Bottom of the lowest band, from local energies, in a face-centred orthorhombic lattice with space group Fdd2

A particle in the infinite continuum has H = −∇² + V, where

V = 1.5 C₁ + 1.5 C₂
C₁ = cos(x + y) cos z + cos(x − y) sin z
C₂ = cos 2x cos 2z

The coordinates are the phases bᵢ·r of the conventional cell's reciprocal basis, so ∇² = ∂x² + 1.5∂y² + 0.5∂z², with energies in units of ħ²b₁²/2m. Reciprocal vectors G = (h, j, l) have integer entries that are all even or all odd, and |G|² = h² + 1.5j² + 0.5l². Bound the least energy E₀, which is measured from V's mean.

Bounds and percentage ranges are rounded outwards (lower limits down, upper ones up). Percentages come from the printed numbers.

Term by term V ≥ −(1.5×2 + 1.5×1) = −4.5, and subdividing the cell proves V ≥ v = −3.15. To improve on E₀ ≥ −3.15, write H = (∇ + ∇S)†·(∇ + ∇S) + ε, with S real and periodic. Here ε = V + ∇²S − |∇S|² is the local energy of exp(−S). The first term is nonnegative and annihilates exp(−S), so min ε ≤ E₀ ≤ max ε (Barta).

Build S from C₁ and C₂. Each symmetrized wave C below has −∇²C = tC, so its coefficient in ∇Cᵢ·∇Cⱼ is that in CᵢCⱼ times (tᵢ + tⱼ − t)/2.

wave | t | size at most
C₁ | 3 | 2
C₂ | 6 | 1
C₃ = cos(x + y) sin z − cos(x − y) cos z | 3 | 2
C₄ = cos 2x sin 2z | 6 | 1
C₅ = cos(x + y) sin 3z + cos(x − y) cos 3z | 7 | 2
C₆ = cos 2y sin 2z | 8 | 1
C₇ = cos 4z | 8 | 1
C₈ = cos 2x cos 2y | 10 | 1
C₉ = cos(3x + y) cos z − cos(3x − y) sin z | 11 | 2
C₁₀ = sin 2x sin 2y cos 2z | 12 | 1
C₁₁ = cos(3x + y) cos 3z + cos(3x − y) sin 3z | 15 | 2
C₁₂ = cos 4x | 16 | 1
C₁₃ = cos 4x cos 4z | 24 | 1

C₁² = 1/2 + (1/2) C₄ + (1/2) C₆ + (1/2) C₈ − (1/2) C₁₀, so |∇C₁|² = 3/2 − (1/2) C₆ − C₈ + (3/2) C₁₀
C₁C₂ = −(1/4) C₃ + (1/4) C₅ + (1/4) C₉ + (1/4) C₁₁, so ∇C₁·∇C₂ = −(3/4) C₃ + (1/4) C₅ − (1/4) C₉ − (3/4) C₁₁
C₂² = 1/4 + (1/4) C₇ + (1/4) C₁₂ + (1/4) C₁₃, so |∇C₂|² = 3/2 + (1/2) C₇ − (1/2) C₁₂ − (3/2) C₁₃

For S = s₁C₁ + s₂C₂, ε has mean −1.5 s₁² − 1.5 s₂², and its terms include C₁ times 1.5 − 3 s₁ and C₂ times 1.5 − 6 s₂.

The coefficients 0.5 and 0.25 would make ∇²S cancel V. Tuned for a term-by-term estimate, S = 0.44 C₁ + 0.25 C₂ gives
ε = −0.38415 + 0.18 C₁ + 0.165 C₃ − 0.055 C₅ + 0.0968 C₆ − 0.03125 C₇ + 0.1936 C₈ + 0.055 C₉ − 0.2904 C₁₀ + 0.165 C₁₁ + 0.03125 C₁₂ + 0.09375 C₁₃.
The waves add up to at most 1.9771 in size, so E₀ ≥ −2.362.

Tuned for the true minimum, S = 0.33 C₁ + 0.21 C₂ gives
ε = −0.2295 + 0.51 C₁ + 0.24 C₂ + 0.10395 C₃ − 0.03465 C₅ + 0.05445 C₆ − 0.02205 C₇ + 0.1089 C₈ + 0.03465 C₉ − 0.16335 C₁₀ + 0.10395 C₁₁ + 0.02205 C₁₂ + 0.06615 C₁₃.
Subdivision proves −1.002 ≤ ε ≤ 0.84 everywhere.

Since min ε is concave in S, it can be maximized numerically, and then proved by subdivision. The listed waves join S in order of their terms' sizes in the last ε above. The shortfall is measured from the upper end of −0.4467 ≤ E₀ ≤ −0.4466, which Ritz's method and a Schur complement give in 518 fully symmetric functions (the ground state is positive, so it has that symmetry).

waves in S | rounded coefficients of C₁, C₂ | E₀ ≥ | relative shortfall | time
C₁ and C₂ | 0.34, 0.21 | −1.002 | 124% | 0.1 s
+ C₃, C₁₁ | 0.38, 0.22 | −0.741 | 66% | 0.4 s
+ C₅, C₈, C₁₀ | 0.44, 0.21 | −0.624 | 40% | 2.5 s
+ C₄, C₆, C₇, C₉, C₁₂, C₁₃ | 0.44, 0.23 | −0.536 | 20% | 0.7 s
+ 13 more from the previous row's ε | 0.46, 0.24 | −0.495 | 11% | 1.1 s

Add one wave to C₁ and C₂ and optimize again, for six of the eleven others. C₃ with a rounded coefficient of 0.064 gives E₀ ≥ −0.826 (removing 32% of the shortfall), C₅ with −0.022 gives −0.857 (26%), C₉ with 0.014 gives −0.869 (24%), C₁₀ with −0.022 gives −0.839 (29%) and C₁₁ with 0.013 gives −0.873 (23%). C₈ removes little or nothing.

Second-order perturbation theory gives −1.5²×(1/2)/3 − 1.5²×(1/4)/6 ≈ −0.4688, which is provably too low, by 4.9% to 5.0% of |E₀|.